Relaxation rate of a birth–death process with pairwise autocatalysis

A count n = 0, 1, 2, … rises by one at rate b(n) = 1 + n(n − 1) (inflow + pairwise autocatalysis) and falls by one at rate d(n) = n + 0.02n(n − 1)(n − 2) (decay + three-body loss). Bound the generator's gap Δ, with no cut-off on n.

Bounds are rounded outwards (lower ones down, upper ones up), and the constant B in Hardy's inequality is rounded up. Percentages come from the printed bounds.

For any observable f, the differences f(n+1) − f(n) decay under a tridiagonal matrix whose row n is −d(n), a(n) = b(n) + d(n+1), −b(n+1). Constants drop out, so its lowest level is Δ. A positive trial vector with successive ratios v(n) gives Chen's Barta-type bound Δ ≥ inf κ(n), κ = a(n) − d(n)/v(n−1) − b(n+1)v(n).
With v = 1, κ = 0.06n² − 2.06n + 1, and runs 1, −1, −2.88, −4.64, −6.28, −7.8, −9.2, −10.48, −11.64, −12.68, −13.6, −14.4, −15.08, −15.64, …. Its least value is further out, at n = 17, and gives no bound.

From π(n+1)/π(n) = b(n)/d(n+1), the equilibrium π runs 9.5×10⁻¹³, 9.5×10⁻¹³, 4.7×10⁻¹³, 4.6×10⁻¹³, 7.1×10⁻¹³, 1.5×10⁻¹², 3.7×10⁻¹², 1.0×10⁻¹¹, 3.0×10⁻¹¹, 9.0×10⁻¹¹, 2.7×10⁻¹⁰, 8.0×10⁻¹⁰, 2.3×10⁻⁹, 6.5×10⁻⁹, 1.8×10⁻⁸, 4.6×10⁻⁸, 1.2×10⁻⁷, 2.9×10⁻⁷, 6.8×10⁻⁷, 1.5×10⁻⁶, 3.4×10⁻⁶, 7.1×10⁻⁶, …, with median 49 and peaks at 1 and 48. Hardy's inequality gives Δ ≥ 1/(4B), where B is the largest product of a tail's probability and the resistance Σ1/(πb) between it and the median. From the unrounded π, the largest on each side are 1.90×10⁻¹² × 2.22×10¹² for n ≤ 1 and 0.215 × 0.0466 for n ≥ 55. So Δ ≥ 1/(4 × 4.22) ≥ 0.0592.

To force κ ≥ x, take p(n) = b(n+1)v(n) from the pivots p(n) = a(n) − x − b(n)d(n)/p(n−1):
n | b | d | a | p at x = 0.196, rounded down | at 0.197, up
0 | 1 | 0 | 2 | 1.804 | 1.803
1 | 1 | 1 | 3 | 2.2496 | 2.2484
2 | 3 | 2 | 6.12 | 3.2568 | 3.2545
3 | 7 | 3.12 | 11.48 | 4.578 | 4.5723
4 | 13 | 4.48 | 19.2 | 6.2822 | 6.2655
5 | 21 | 6.2 | 29.4 | 8.4787 | 8.4226
6 | 31 | 8.4 | 42.2 | 11.291 | 11.087
7 | 43 | 11.2 | 57.72 | 14.87 | 14.085
8 | 57 | 14.72 | 76.08 | 19.458 | 16.314
9 | 73 | 19.08 | 97.4 | 25.622 | 11.827
10 | 91 | 24.4 | 121.8 | 34.944 | −66.136
11 | 111 | 30.8 | 149.4 | 51.367 | –
12 | 133 | 38.4 | 180.32 | 80.698 | –
13 | 157 | 47.32 | 214.68 | 122.42 | –
14 | 183 | 57.68 | 252.6 | 166.18 | –
15 | 211 | 69.6 | 294.2 | 205.63 | –
16 | 241 | 83.2 | 339.6 | 241.89 | –
17 | 273 | 98.6 | 388.92 | 277.44 | –
18 | 307 | 115.92 | 442.28 | 313.81 | –
19 | 343 | 135.28 | 499.8 | 351.74 | –
20 | 381 | 156.8 | 561.6 | 391.56 | –
21 | 421 | 180.6 | 627.8 | 433.42 | –
22 | 463 | 206.8 | 698.52 | 477.41 | –
23 | 507 | 235.52 | 773.88 | 523.56 | –
24 | 553 | 266.88 | 854 | 571.91 | –
25 | 601 | 301 | 939 | 622.49 | –
26 | 651 | 338 | 1029 | 675.32 | –
27 | 703 | 378 | 1124.12 | 730.43 | –
28 | 757 | 421.12 | 1224.48 | 787.84 | –
29 | 813 | 467.48 | 1330.2 | 847.59 | –
30 | 871 | 517.2 | 1441.4 | 909.71 | –
31 | 931 | 570.4 | 1558.2 | 974.25 | –
32 | 993 | 627.2 | 1680.72 | 1041.2 | –
33 | 1057 | 687.72 | 1809.08 | 1110.7 | –
34 | 1123 | 752.08 | 1943.4 | 1182.7 | –
35 | 1191 | 820.4 | 2083.8 | 1257.4 | –
36 | 1261 | 892.8 | 2230.4 | 1334.8 | –
37 | 1333 | 969.4 | 2383.32 | – | –
As p(36) ≥ b(37), continue with v = 1. Then κ(37 + j) − 0.196 ≥ 0.06j² + 2.38j + 6.724 ≥ 0, so Δ ≥ 0.196. The pivot −66.136 shows that a finite block has a level at or below 0.197, so Δ ≤ 0.197.

The same two tests, with x optimized:
pivots kept | tail v | Δ ≥ | Δ ≤ | width over the best upper bound | seconds
2 | 1 | none | 1.39 | – | 0.05
5 | 1 | none | 0.385 | – | 0.05
7 | 1 | none | 0.228 | – | 0.04
10 | 1 | none | 0.1975 | – | 0.05
12 | 1 | none | 0.19631 | – | 0.05
15 | 1 | none | 0.19617 | – | 0.05
17 | 1 | none | 0.19616 | – | 0.05

So 0.196 ≤ Δ ≤ 0.19616, a width of 0.082% of the upper bound. Hardy reaches 30% of that bound. The test function n has ⟨b⟩/Var n ≈ 2395/51.3, about 238 times that bound (uncertified).